Temple's bound by hand for the lowest Pᵉ level of charges −1, −1, +2 with masses 3, 1, ∞

Particles 1, 2 and 3 have charges −1, −1, +2 and masses 3, 1, ∞, and move in continuous space. With ħ = 1,
H = p₁²/6 + p₂²/2 − 2/r₁ − 2/r₂ + 1/r₁₂,
where r₁ and r₂ are measured from particle 3.
The Pᵉ sector has L = 1 and even parity. It has no s orbitals, so its continuum starts at E∞ = −1.5, the 2p energy of the pair (1, 3). Enclose its lowest level E₁ with a single exponential, relative to the binding energy B = E∞ − E₁.

Bounds are rounded outwards (lower ones down, upper ones up). Gaps and the final percentages come from the printed numbers.

The next level. Removing the positive term 1/r₁₂ lowers the first levels to −2 (2p2p), −31/18 (2p3p), −1.625 (2p4p) and −1.58 (2p5p). On 2p2p, 2p3p and 2p4p, r₁₂ has the matrix D ≈ [2.65706, −0.848494, −0.350010; −0.848494, 6.32135, −1.85972; −0.350010, −1.85972, 11.5405], and by Cauchy–Schwarz 1/r₁₂ is at least the operator that is D⁻¹ on them and 0 elsewhere (Bazley's projection). Adding D⁻¹ to their energies gives [−1.60167, 0.05986, 0.02173; 0.05986, −1.54716, 0.03003; 0.02173, 0.03003, −1.53285], with eigenvalues −1.64023, −1.55965 and −1.48180. 2p5p and the higher states stay put, so, rounding down, E₂ ≥ −1.58. With no level in between, (H − E₁)(H + 1.58) ≥ 0, which is Temple's E₁ ≥ ⟨H⟩ − σ²/(−1.58 − ⟨H⟩) for a state with ⟨H⟩ < −1.58 and variance σ².

An uncorrelated function. Take φ = A exp(−3r₁ − 0.35r₂), with wⱼ = xⱼ + iyⱼ, A = w₁z₂ − z₁w₂ and θᵢ the angle at particle i:
Hφ/φ = −1.56125 − 1.3/r₂ + 1/r₁₂.
Here ⟨1/r₂⟩ = 0.175 and ⟨1/r₁₂⟩ ≈ 0.172751, so ⟨H⟩ ≈ −1.561250 − 0.227500 + 0.172751 = −1.615999, which rounds up to −1.61599. Also ⟨1/r₁₂²⟩ ≈ 0.0393864, ⟨1/r₂²⟩ = 49/1200 and ⟨1/(r₂r₁₂)⟩ ≈ 0.0396206. The covariances of 1/r₂ and 1/r₁₂ are
[0.010208, 0.0093892; 0.0093892, 0.0095435].
Weighted by the coefficients in Hφ/φ, the diagonal gives 0.017252 + 0.009544 and the cross terms −0.024412, so σ² ≈ 0.002384. Subtracting 0.002384/0.03599 gives −1.6823 ≤ E₁ ≤ −1.61599.

A correlated function. Take φ = A exp(−3r₁ − 0.5r₂ + 0.05r₁₂):
Hφ/φ = −122/75 − 1/r₂ + 13/(15r₁₂) + 0.05 cos θ₁ + 0.025 cos θ₂.
Here ⟨1/r₂⟩ ≈ 0.22552, ⟨1/r₁₂⟩ ≈ 0.21983, ⟨cos θ₁⟩ ≈ 0.16322 and ⟨cos θ₂⟩ ≈ 0.97933, so ⟨H⟩ ≈ −1.62667 − 0.22552 + 0.19052 + 0.00816 + 0.02448 = −1.62903, which rounds up to −1.6290. The covariances of 1/r₂, 1/r₁₂, cos θ₁ and cos θ₂ are
[0.01707, 0.01486, 0.009908, −0.003558; 0.01486, 0.01503, −5.373e-4, −0.003224; 0.009908, −5.373e-4, 0.1954, −0.002149; −0.003558, −0.003224, −0.002149, 0.001900].
Weighted by the coefficients in Hφ/φ, the diagonal gives 0.01707 + 0.01129 + 0.00049 + 0.000001 and the cross terms −0.02676, so σ² ≈ 0.00209. Subtracting 0.00209/0.049 gives −1.6717 ≤ E₁ ≤ −1.6290.

For scale, a separate calculation with 126 Hylleraas terms gives −1.633914 ≤ E₁ ≤ −1.633902, whose upper end gives B ≈ 0.134. These are several choices of exp(−αr₁ − βr₂ + γr₁₂), some tuned on a coarse grid:
choice | α, β, γ | E₁ ≤ | σ² | E₁ ≥ | gap/B
hydrogenic | 3, 1, 0 | −1.5415 | 0.0586 | none, as ⟨H⟩ > −1.58 | –
tuned for ⟨H⟩ at γ = 0 | 3, 0.55, 0 | −1.6319 | 0.00410 | −1.7109 | 0.59
tuned for Temple at γ = 0 | 3, 0.35, 0 | −1.61599 | 0.002384 | −1.6823 | 0.49
tuned for ⟨H⟩ | 3, 0.6, 0.05 | −1.6328 | 0.00243 | −1.6789 | 0.34
tuned for Temple | 3, 0.5, 0.05 | −1.6290 | 0.00209 | −1.6717 | 0.32
exact cusps | 3, 1, 0.375 | −1.6131 | 0.024456 | −2.352 | 5.5

One more term, ψ = (1 + t f) A exp(−3r₁ − 0.5r₂ + 0.05r₁₂), with t chosen for the lower bound:
f | t | E₁ ≤ | σ² | E₁ ≥ | gap/B
r₁r₂ cos θ₃ | 0.0029 | −1.6290 | 0.00202 | −1.6703 | 0.31
r₂² | 0.0054 | −1.6235 | 0.00200 | −1.6695 | 0.34
The table leaves out f = r₁₂, r₁₂², (r₁ − r₂)², r₁r₂, r₁, r₂ and (r₁₂ − r₂), each of which removes under 3% of the lower bound's error. For f = r₂², in Lehmann's form, E₁ ≥ −1.58 + ‖(H + 1.58)ψ‖²/⟨ψ|H + 1.58|ψ⟩ ≈ −1.58 − (0.004491 + 0.2078t + 4.521t²)/(0.04902 + 2.762t + 9.655t²), which at t = 0.0054 is at least −1.6695.

Measured from −1.633902, that function's upper bound is 7.8% of B higher and its lower bound 27% lower, against 270% without repulsion. Bazley's small matrix itself gives E₁ ≥ −1.6403, which is 4.8% lower, and so beats every Temple bound from these one- and two-term functions.